Ground-state bootstrap of three planar rotors with dipole-like coupling

The angles φⱼ have period 2π, and nⱼ = −i ∂/∂φⱼ has no cut-off. H = n₁² + n₂² + n₃² + V, with
  V = −3 cos(φ₁ + φ₂) − 3 cos(φ₁ + φ₃) − cos(φ₁ − φ₃) − cos(φ₁ − φ₂) − 3 cos(φ₂ + φ₃) − cos(φ₂ − φ₃).
Bound the ground energy E₀ on both sides.

Bounds are rounded outwards (lower ones down, upper ones up). Gaps and growth factors come from the printed numbers.

The ground state is invariant under (φ₁, φ₂, φ₃) → (−φ₁, −φ₂, −φ₃), (φ₁, φ₂, φ₃) → (φ₁ + π, φ₂ + π, φ₃ + π), (φ₂, φ₃) → (φ₃, φ₂) and (φ₁, φ₂) → (φ₂, φ₁). For an angle θ, write i[H, θ] = 2κm with [θ, m] = i, and V′ = i[m, V]. The stationarity of m sin tθ is the recursion 2κt⟨m cos tθ m⟩ = ⟨V′ sin tθ⟩ − ½κt³⟨cos tθ⟩. For instance, at t = 1:
  θ = φ₁ + φ₂: κ = 2, m = 0.5n₁ + 0.5n₂, V′ = 3 sin(φ₁ + φ₂) + 1.5 sin(φ₁ + φ₃) + 0.5 sin(φ₁ − φ₃) + 1.5 sin(φ₂ + φ₃) + 0.5 sin(φ₂ − φ₃)
    ⟨m cos θ m⟩ = (6 − 4⟨cos(φ₁ + φ₂)⟩ + ⟨cos(φ₁ + φ₃)⟩ + 3⟨cos(φ₁ − φ₃)⟩ + ⟨cos(φ₂ + φ₃)⟩ + 3⟨cos(φ₂ − φ₃)⟩ − 6⟨cos(2φ₁ + 2φ₂)⟩ − 3⟨cos(2φ₁ + φ₂ + φ₃)⟩ − ⟨cos(2φ₁ + φ₂ − φ₃)⟩ − 3⟨cos(φ₁ + 2φ₂ + φ₃)⟩ − ⟨cos(φ₁ + 2φ₂ − φ₃)⟩)/16
  θ = φ₁ − φ₃: κ = 2, m = 0.5n₁ − 0.5n₃, V′ = 1.5 sin(φ₁ + φ₂) + sin(φ₁ − φ₃) + 0.5 sin(φ₁ − φ₂) − 1.5 sin(φ₂ + φ₃) + 0.5 sin(φ₂ − φ₃)
    ⟨m cos θ m⟩ = (2 + 3⟨cos(φ₁ + φ₂)⟩ − 4⟨cos(φ₁ − φ₃)⟩ + ⟨cos(φ₁ − φ₂)⟩ + 3⟨cos(φ₂ + φ₃)⟩ + ⟨cos(φ₂ − φ₃)⟩ − 3⟨cos(2φ₁ + φ₂ − φ₃)⟩ − 2⟨cos(2φ₁ − 2φ₃)⟩ − ⟨cos(2φ₁ − φ₂ − φ₃)⟩ − ⟨cos(φ₁ + φ₂ − 2φ₃)⟩ − 3⟨cos(φ₁ − φ₂ − 2φ₃)⟩)/16

For a real periodic F, H is the local energy ε = (H exp F)/exp F plus a positive form in the operators ∂ⱼ − ∂ⱼF. Take
  F = 0.6 cos(φ₁ + φ₂) + 0.6 cos(φ₁ + φ₃) + 0.3 cos(φ₁ − φ₃) + 0.3 cos(φ₁ − φ₂) + 0.6 cos(φ₂ + φ₃) + 0.3 cos(φ₂ − φ₃)
  ∂₁F = −0.6 sin(φ₁ + φ₂) − 0.6 sin(φ₁ + φ₃) − 0.3 sin(φ₁ − φ₃) − 0.3 sin(φ₁ − φ₂)
  ∂₂F = −0.6 sin(φ₁ + φ₂) + 0.3 sin(φ₁ − φ₂) − 0.6 sin(φ₂ + φ₃) − 0.3 sin(φ₂ − φ₃)
  ∂₃F = −0.6 sin(φ₁ + φ₃) + 0.3 sin(φ₁ − φ₃) − 0.6 sin(φ₂ + φ₃) + 0.3 sin(φ₂ − φ₃)
  ε = −1.35 − 2.16 cos(φ₁ + φ₂) − 2.16 cos(φ₁ + φ₃) − 0.85 cos(φ₁ − φ₃) − 0.85 cos(φ₁ − φ₂) − 2.16 cos(φ₂ + φ₃) − 0.85 cos(φ₂ − φ₃) + 0.36 cos(2φ₁ + 2φ₂) + 0.36 cos(2φ₁ + φ₂ + φ₃) + 0.18 cos(2φ₁ + φ₂ − φ₃) + 0.36 cos(2φ₁ + 2φ₃) + 0.09 cos(2φ₁ − 2φ₃) + 0.18 cos(2φ₁ − φ₂ + φ₃) + 0.09 cos(2φ₁ − φ₂ − φ₃) + 0.09 cos(2φ₁ − 2φ₂) + 0.36 cos(φ₁ + 2φ₂ + φ₃) + 0.18 cos(φ₁ + 2φ₂ − φ₃) + 0.36 cos(φ₁ + φ₂ + 2φ₃) + 0.09 cos(φ₁ + φ₂ − 2φ₃) + 0.18 cos(φ₁ − φ₂ + 2φ₃) + 0.18 cos(φ₁ − φ₂ − 2φ₃) + 0.09 cos(φ₁ − 2φ₂ + φ₃) + 0.18 cos(φ₁ − 2φ₂ − φ₃) + 0.36 cos(2φ₂ + 2φ₃) + 0.09 cos(2φ₂ − 2φ₃)
A sum of squares proves ε ≥ −7.21, so E₀ ≥ −7.21.

At level L, an operator O combines products of up to L of V's exponentials, and of up to L − 1 with one nⱼ. Every state has ⟨O†O⟩ ≥ 0, and the ground state is stationary and has ⟨O†[H, O]⟩ ≥ 0 too. The least and greatest ⟨H⟩ that they allow bound E₀, by exactly checked semidefinite duals. The gap is from the lower bound to the best trial energy, relative to the zero-point energy, E₀ − min V ≈ 5.52.

L | operators | lower, from ⟨O†O⟩ alone | lower | upper | gap | seconds
1 | 16 | −7.01 | −6.91 | none | 0.078 | 0.1
2 | 94 | −6.519 | −6.4901 | −4.92 | 0.0018 | 2

Trial states give E₀ ≤ −6.395 (a product state) and E₀ ≤ −6.4802 (all |nⱼ| ≤ 9). With constraints left out at level 2:

restriction | lower | distance from the best trial energy grows by
no exponential multiplies an nⱼ | −6.59 | ×11
only multiples of one term's angle | −6.497 | ×1.7
⟨O†[H, O]⟩ ≥ 0 only at level 1, stationarity kept | −6.518 | ×3.8
no product of two exponentials | −6.534 | ×5.4
no new operator uses φ₁ − φ₃, φ₁ − φ₂ or φ₂ − φ₃ | −6.503 | ×2.3

The constraints bound other means too. The last two columns are uncertified.

mean of | certified at level 2, with ⟨H⟩ ≤ the trial energy | an optimum of ⟨O†O⟩ ≥ 0 at level 1 | product state
cos(φ₁ − φ₂) | [0.7104, 0.7177] | 0.71 | 0.75
cos(φ₁ + φ₂) | [0.7629, 0.7672] | 0.77 | 0.75
n₁² | [0.839, 0.859] | 0.68 | 0.86
n₁n₂ | [0.1054, 0.1123] | 0.10 | 0 within 10⁻⁴

Second-order perturbation theory gives −7.50, which is provably too low. The harmonic approximation min V + ½Σω, with min V ≈ −12 and ω ≈ 3.46, 3.46, 4.90, gives −6.09, which is provably too high.